From DQG towards DQG+T1+T2, one inequality at a time: PbH₃⁺, (6e, 7o)

The model geometry is planar D3h, with these bond lengths in Å: each Pb–H 1.74. H is the Coulomb Hamiltonian of 6 electrons in the 7 natural orbitals of a ¹A₁ CASSCF/def2-SVP (core potential on Pb) solution, with 9 inner orbitals (4 a₁, 1 a₂, 2 b₁, 2 b₂) kept full. This finite model is defined by its integrals in double precision, and its lower bounds say nothing about the continuum.

Orbitals (C2v labels; main atomic weights):
1 (a₁): σ(Pb–H); Pb 6s 67%, H 1s 31%
2 (a₁): σ(Pb–H1); Pb 6p 41%, H1 1s 37%
3 (b₂): σ(Pb–H2, Pb–H3); H2/H3 1s 56%, Pb 6p 41%
4 (a₁): σ*(Pb–H); H 1s 66%, Pb 6s 32%
5 (a₁): σ*(Pb–H1); Pb 6p 52%, H1 1s 28%
6 (b₂): σ*(Pb–H2, Pb–H3); Pb 6p 52%, H2/H3 1s 42%
7 (b₁): Pb 6pπ

The determinant Φ with occupations |2220000⟩ lies at −193.2304 hartree. E is H's lowest singlet eigenvalue, in millihartree (mEh) from there, and −E will be called the correlation energy. Starting from the DQG lower bound, how much does each short violated inequality of type T1 or T2 buy?

Energy bounds are rounded outwards (lower ones down, upper ones up). The gaps and percentages that follow come from the printed numbers.

⟨H⟩ is linear in the one- and two-electron density matrices (the moments), so its minimum under conditions that every state obeys is a lower bound, here certified in interval arithmetic. The minimizing moments are called the optimum. With annihilators a, occupations n = a†a and their total N, ⟨B†B⟩ ≥ 0 for any linear combination B of monomials aa (D), a†a† (Q) or a†a (G). For aaa (T1) or a†aa (T2), the three-electron terms cancel in ⟨B†B + BB†⟩ ≥ 0. The moments are spin-invariant, and obey the sum rules ⟨X(N − 6)⟩ = ⟨XS_z⟩ = 0 for X = 1 or a†a.

Full CI (152 ¹A₁ functions) gives a state Ψ with the leading weights |2220000⟩ 0.943, |2202000⟩ 0.0096, |2022000⟩ 0.0096, |2111010⟩ 0.0069, |1121100⟩ 0.0047, |1211010⟩ 0.0047 and occupations 1.979, 1.952, 1.952, 0.065, 0.022, 0.022, 0.007. Ψ proves E ≤ −58.3889 and is numerically exact, so a lower bound's gap to that is its own slack. DQG gives E ≥ −66.79, a gap of 14% of the correlation energy, and DQG+T1+T2 gives E ≥ −58.4782 (0.15%, in 1.7 s). Each step below finds a few monomials that expose a violation in the last optimum, imposes the condition on all their combinations (a small block of its matrix), and minimizes again. Progress is given as a share of the way from DQG to DQG+T1+T2. Moments are uncertified, and those of the DQG optimum include the occupations 1.972, 1.947, 1.947, 0.066, 0.027, 0.027, 0.015.

Step 1. The optimum violates T1 on orbitals 2 [σ(Pb–H1)], 3 [σ(Pb–H2, Pb–H3)] and 4 [σ*(Pb–H)]. For B = a₄↓a₃↑a₂↑ (braces are anticommutators), {B†, B} = n₂↑n₃↑n₄↓ + (1−n₂↑)(1−n₃↑)(1−n₄↓) = 1 − n₂↑ − n₃↑ − n₄↓ + n₂↑n₃↑ + n₂↑n₄↓ + n₃↑n₄↓ has the mean 0.003 in Ψ, but −0.004 in that optimum. Then E ≥ −66.59, up by 0.20, and 2.4% of the way.

Step 2. The optimum violates T2 on orbitals 2 [σ(Pb–H1)], 3 [σ(Pb–H2, Pb–H3)], 4 [σ*(Pb–H)] and 7 [Pb 6pπ]. Take B₁ = a†₇↓a₃↓a₃↑, B₂ = a†₇↓a₂↓a₂↑ and B₃ = a†₇↓a₄↓a₄↑.
rounded mean of | Ψ | after step 1
{B₁†, B₁} = n₃↑n₃↓(1−n₇↓) + (1−n₃↑)(1−n₃↓)n₇↓ = n₇↓ + n₃↑n₃↓ − n₃↑n₇↓ − n₃↓n₇↓ | 0.966 | 0.972
{B₂†, B₂} = n₂↑n₂↓(1−n₇↓) + (1−n₂↑)(1−n₂↓)n₇↓ | 0.966 | 0.972
{B₃†, B₃} = n₄↑n₄↓(1−n₇↓) + (1−n₄↑)(1−n₄↓)n₇↓ | 0.024 | 0.018
{B₁†, B₂} = [(1−n₇↓) + n₇↓]a†₃↑a†₃↓a₂↓a₂↑ = a†₃↑a†₃↓a₂↓a₂↑ | 0.008 | 0.007
{B₁†, B₃} = [(1−n₇↓) + n₇↓]a†₃↑a†₃↓a₄↓a₄↑ = a†₃↑a†₃↓a₄↓a₄↑ | −0.097 | −0.107
{B₂†, B₃} = [(1−n₇↓) + n₇↓]a†₂↑a†₂↓a₄↓a₄↑ = a†₂↑a†₂↓a₄↓a₄↑ | −0.097 | −0.107
For B = B₁ + B₂ + 7B₃, the last column gives ⟨B†B + BB†⟩ = 0.972 + 0.972 + 49×0.018 + 2×0.007 − 14×0.107 − 14×0.107 = −0.156, against 0.408 in Ψ. Then E ≥ −66.41, up by 0.18, and 4.6% of the way.

Step 3. The optimum violates T2 on orbitals 1 [σ(Pb–H)], 3 [σ(Pb–H2, Pb–H3)], 4 [σ*(Pb–H)] and 6 [σ*(Pb–H2, Pb–H3)]. Take B₁ = a†₆↓a₃↑a₁↑ and B₂ = a†₁↓a₄↑a₁↑.
rounded mean of | Ψ | after step 2
{B₁†, B₁} = n₁↑n₃↑(1−n₆↓) + (1−n₁↑)(1−n₃↑)n₆↓ = n₆↓ + n₁↑n₃↑ − n₁↑n₆↓ − n₃↑n₆↓ | 0.9638 | 0.9720
{B₂†, B₂} = n₁↑(1−n₁↓)n₄↑ + (1−n₁↑)n₁↓(1−n₄↑) | 0.0039 | −0.0002
{B₁†, B₂} = [n₁↑ + (1−n₁↑)]a†₁↓a†₃↑a₆↓a₄↑ = a†₁↓a†₃↑a₆↓a₄↑ | −0.0292 | −0.0379
The last column's −0.0002 for B₂ is already impossible, and the cross term makes it worse. For B = B₁ + 16B₂, ⟨B†B + BB†⟩ = 0.9720 − 256×0.0002 − 32×0.0379 = −0.2920, against 1.0278 in Ψ. Then E ≥ −66.27, up by 0.14, and 6.3% of the way.

Step 4. The optimum violates T1 on orbitals 1 [σ(Pb–H)], 2 [σ(Pb–H1)], 3 [σ(Pb–H2, Pb–H3)], 4 [σ*(Pb–H)] and 5 [σ*(Pb–H1)]. Take B₁ = a₅↓a₃↑a₁↑ and B₂ = a₄↓a₃↑a₂↑.
rounded mean of | Ψ | after step 3
{B₁†, B₁} = n₁↑n₃↑n₅↓ + (1−n₁↑)(1−n₃↑)(1−n₅↓) = 1 − n₁↑ − n₃↑ − n₅↓ + n₁↑n₃↑ + n₁↑n₅↓ + n₃↑n₅↓ | 0.0065 | 0.0071
{B₂†, B₂} = n₂↑n₃↑n₄↓ + (1−n₂↑)(1−n₃↑)(1−n₄↓) | 0.0028 | 0.0000
{B₁†, B₂} = [n₃↑ + (1−n₃↑)]a†₁↑a†₅↓a₄↓a₂↑ = a†₁↑a†₅↓a₄↓a₂↑ | −0.0031 | −0.0040
In the last column B₂ has a mean square of about zero, which by Cauchy–Schwarz leaves no room for such a cross term. For B = B₁ + 2B₂, ⟨B†B + BB†⟩ = 0.0071 + 4×0.0000 − 4×0.0040 = −0.0089, against 0.0053 in Ψ. Then E ≥ −66.10, up by 0.17, and 8.3% of the way.

Step 5. The optimum violates T1 on orbitals 2 [σ(Pb–H1)], 3 [σ(Pb–H2, Pb–H3)], 4 [σ*(Pb–H)] and 5 [σ*(Pb–H1)]. Take B₁ = a₃↓a₃↑a₂↑, B₂ = a₅↓a₅↑a₂↑ and B₃ = a₄↓a₄↑a₂↑.
rounded mean of | Ψ | after step 4
{B₁†, B₁} = n₂↑n₃↑n₃↓ + (1−n₂↑)(1−n₃↑)(1−n₃↓) = 1 − n₂↑ − n₃↑ − n₃↓ + n₂↑n₃↑ + n₂↑n₃↓ + n₃↑n₃↓ | 0.9506 | 0.9557
{B₂†, B₂} = n₂↑n₅↑n₅↓ + (1−n₂↑)(1−n₅↑)(1−n₅↓) | 0.0145 | 0.0127
{B₃†, B₃} = n₂↑n₄↑n₄↓ + (1−n₂↑)(1−n₄↑)(1−n₄↓) | 0.0147 | 0.0114
{B₁†, B₂} = [n₂↑ + (1−n₂↑)]a†₃↑a†₃↓a₅↓a₅↑ = a†₃↑a†₃↓a₅↓a₅↑ | −0.0174 | −0.0081
{B₁†, B₃} = [n₂↑ + (1−n₂↑)]a†₃↑a†₃↓a₄↓a₄↑ = a†₃↑a†₃↓a₄↓a₄↑ | −0.0967 | −0.1054
{B₂†, B₃} = [n₂↑ + (1−n₂↑)]a†₅↑a†₅↓a₄↓a₄↑ = a†₅↑a†₅↓a₄↓a₄↑ | 0.0075 | 0.0083
For B = B₁ − 3B₂ + 7B₃, the last column gives ⟨B†B + BB†⟩ = 0.9557 + 9×0.0127 + 49×0.0114 + 6×0.0081 − 14×0.1054 − 42×0.0083 = −0.1470, against 0.2370 in Ψ. Then E ≥ −66.04, up by 0.06, and 9.0% of the way.

Step 6. The optimum violates T1 on orbitals 2 [σ(Pb–H1)], 3 [σ(Pb–H2, Pb–H3)], 4 [σ*(Pb–H)] and 6 [σ*(Pb–H2, Pb–H3)]. Take B₁ = a₃↑a₂↓a₂↑, B₂ = a₆↓a₆↑a₃↑ and B₃ = a₄↓a₄↑a₃↑.
rounded mean of | Ψ | after step 5
{B₁†, B₁} = n₂↑n₂↓n₃↑ + (1−n₂↑)(1−n₂↓)(1−n₃↑) = 1 − n₂↑ − n₂↓ − n₃↑ + n₂↑n₂↓ + n₂↑n₃↑ + n₂↓n₃↑ | 0.9506 | 0.9541
{B₂†, B₂} = n₃↑n₆↑n₆↓ + (1−n₃↑)(1−n₆↑)(1−n₆↓) | 0.0145 | 0.0125
{B₃†, B₃} = n₃↑n₄↑n₄↓ + (1−n₃↑)(1−n₄↑)(1−n₄↓) | 0.0147 | 0.0113
{B₁†, B₂} = [n₃↑ + (1−n₃↑)]a†₂↑a†₂↓a₆↓a₆↑ = a†₂↑a†₂↓a₆↓a₆↑ | −0.0174 | −0.0101
{B₁†, B₃} = [n₃↑ + (1−n₃↑)]a†₂↑a†₂↓a₄↓a₄↑ = a†₂↑a†₂↓a₄↓a₄↑ | −0.0967 | −0.1055
{B₂†, B₃} = [n₃↑ + (1−n₃↑)]a†₆↑a†₆↓a₄↓a₄↑ = a†₆↑a†₆↓a₄↓a₄↑ | 0.0075 | 0.0087
For B = B₁ − 3B₂ + 7B₃, the last column gives ⟨B†B + BB†⟩ = 0.9541 + 9×0.0125 + 49×0.0113 + 6×0.0101 − 14×0.1055 − 42×0.0087 = −0.1615, against 0.2370 in Ψ. Then E ≥ −65.94, up by 0.10, and 10% of the way.

Step 7. The optimum violates T1 on orbitals 1 [σ(Pb–H)], 2 [σ(Pb–H1)], 4 [σ*(Pb–H)], 5 [σ*(Pb–H1)] and 6 [σ*(Pb–H2, Pb–H3)]. Take B₁ = a₆↑a₅↑a₂↓ and B₂ = a₆↑a₄↑a₁↓.
rounded mean of | Ψ | after step 6
{B₁†, B₁} = n₂↓n₅↑n₆↑ + (1−n₂↓)(1−n₅↑)(1−n₆↑) = 1 − n₂↓ − n₅↑ − n₆↑ + n₂↓n₅↑ + n₂↓n₆↑ + n₅↑n₆↑ | 0.0149 | 0.0183
{B₂†, B₂} = n₁↓n₄↑n₆↑ + (1−n₁↓)(1−n₄↑)(1−n₆↑) | 0.0057 | −0.0001
{B₁†, B₂} = [n₆↑ + (1−n₆↑)]a†₂↓a†₅↑a₄↑a₁↓ = a†₂↓a†₅↑a₄↑a₁↓ | −0.0052 | −0.0065
The last column's −0.0001 for B₂ is already impossible, and the cross term makes it worse. For B = B₁ + 2B₂, ⟨B†B + BB†⟩ = 0.0183 − 4×0.0001 − 4×0.0065 = −0.0081, against 0.0169 in Ψ. Then E ≥ −65.83, up by 0.11, and 12% of the way.

Step 8. The optimum violates T1 on orbitals 1 [σ(Pb–H)], 3 [σ(Pb–H2, Pb–H3)], 4 [σ*(Pb–H)], 5 [σ*(Pb–H1)] and 6 [σ*(Pb–H2, Pb–H3)]. Take B₁ = a₆↑a₅↑a₃↓ and B₂ = a₅↑a₄↑a₁↓.
rounded mean of | Ψ | after step 7
{B₁†, B₁} = n₃↓n₅↑n₆↑ + (1−n₃↓)(1−n₅↑)(1−n₆↑) = 1 − n₃↓ − n₅↑ − n₆↑ + n₃↓n₅↑ + n₃↓n₆↑ + n₅↑n₆↑ | 0.0149 | 0.0176
{B₂†, B₂} = n₁↓n₄↑n₅↑ + (1−n₁↓)(1−n₄↑)(1−n₅↑) | 0.0057 | 0.0000
{B₁†, B₂} = −[n₅↑ + (1−n₅↑)]a†₃↓a†₆↑a₄↑a₁↓ = −a†₃↓a†₆↑a₄↑a₁↓ | −0.0052 | −0.0065
In the last column B₂ has a mean square of about zero, which by Cauchy–Schwarz leaves no room for such a cross term. For B = B₁ + 2B₂, ⟨B†B + BB†⟩ = 0.0176 + 4×0.0000 − 4×0.0065 = −0.0084, against 0.0169 in Ψ. Then E ≥ −65.78, up by 0.05, and 12% of the way.

Some later steps, taken in the same way:
step | type | the block's lowest eigenvalue | E ≥ | of the way | gap over −E
10 | T2 | −0.0021 | −65.47 | 16% | 12%
15 | T2 | −0.00075 | −65.22 | 19% | 12%
20 | T2 | −0.0013 | −65.04 | 21% | 11%
30 | T1 | −0.0013 | −64.55 | 27% | 11%
40 | T1 | −0.00041 | −64.19 | 31% | 9.9%

At step 10, withdrawing the block of step 1, 2, 3, 4, 5, 6, 7 or 8 would cost under 0.01, under 0.01, 0.25, 0.16, 0.44, 0.39, 0.05 or 0.02 mEh. After step 40, the whole matrices still have an eigenvalue of −0.0051 in T1 and −0.0080 in T2.